An electron in a fourfold-symmetric island with 9 facets

In nm, the crystal is cut out by z ≥ 0, x + y + z ≤ 11 and x + 2z ≤ 13, with their images under x → −x, y → −y and x ↔ y. Bound the lowest eigenvalue λ of the continuum −∇² with hard walls, and the confinement energy 38.1λ/m meV for an effective mass of m = 0.04 electron masses.

Bounds are rounded outwards (lower ones down, upper ones up). Gaps, percentages and energies in meV come from the printed bounds.

facet | copies | corners | area | distance from (0, 0, 7/2) | copies×area/distance
z = 0 | 1 | (0, −11, 0), (11, 0, 0), (0, 11, 0), (−11, 0, 0) | 242 | 7/2 | 484/7
x + y + z = 11 | 4 | (11, 0, 0), (0, 11, 0), (0, 9, 2), (3, 3, 5), (9, 0, 2) | 67√3/2 | 5√3/2 | 268/5
x + 2z = 13 | 4 | (3, −3, 5), (9, 0, 2), (3, 3, 5), (0, 0, 13/2) | 27√5/2 | 6√5/5 | 45

The volume is 847/3 + 335 + 108 = 2176/3, and a ball of that volume has a lower level (Faber–Krahn), so λ ≥ 0.3176. A trial state that is constant on scaled copies of the surface gives λ ≤ π²Σ(area/distance)/(3×volume) ≈ π²×167.74/(3×725.33), at most 0.7609.

The section at height z has the area S = 242 − 44z + 2z² for 0 ≤ z ≤ 2, 226 − 28z − 2z² for 2 ≤ z ≤ 5 and 676 − 208z + 16z² for 5 ≤ z ≤ 13/2. By Faber–Krahn in the plane it costs at least V = (2.4048255…)²π/S, so the lowest level of −f″ + Vf is a lower bound. With each slab's least V, integrate −f″ + Vf = 0.419f downwards from f(13/2) = 0:

down to z | largest S | V ≥ | −f′/f
6.4 | 0.1600 | 113 | 13.5
6 | 4.000 | 4.54 | 2.72
5.6 | 12.96 | 1.40 | 1.52
5.2 | 27.04 | 0.671 | 1.01
4.8 | 45.52 | 0.399 | 0.715
4.4 | 64.08 | 0.283 | 0.512
4 | 82.00 | 0.221 | 0.358
3.6 | 99.28 | 0.183 | 0.229
3.2 | 115.9 | 0.156 | 0.112
2.8 | 131.9 | 0.137 | −0.0023
2.4 | 147.3 | 0.123 | −0.123
2 | 162.0 | 0.112 | −0.261
1.6 | 176.7 | 0.102 | −0.436
1.2 | 192.1 | 0.0945 | −0.690
0.8 | 208.1 | 0.0873 | −1.15
0.4 | 224.7 | 0.0808 | −2.42
0 | 242.0 | 0.0750 | −164

With no node, λ ≥ 0.419. Among states even under x → −x and y → −y, Liu's Crouzeix–Raviart bound (9946 faces) puts the first two levels above 0.466 and 0.866. Given the second, Lehmann–Goerisch turns each Ritz upper bound into a lower one, here with polynomials on 58 tetrahedra:

degree | functions | lower | upper | gap/upper | time
2 | 65 | 0.497 | 0.542 | 8.3% | 10 ms
3 | 232 | 0.5218 | 0.5245 | 0.51% | 30 ms
4 | 566 | 0.52320 | 0.52360 | 0.076% | 70 ms
6 | 1967 | 0.523427 | 0.523494 | 0.013% | 0.4 s

With 0.523427 ≤ λ ≤ 0.523494, the energy is 498.564 to 498.629 meV, of which Faber–Krahn proves 61% and the slices 80%. The lowest level that is odd under x → −x lies in [0.8032, 0.8043], by the same method, so it is 266.4 to 267.6 meV higher.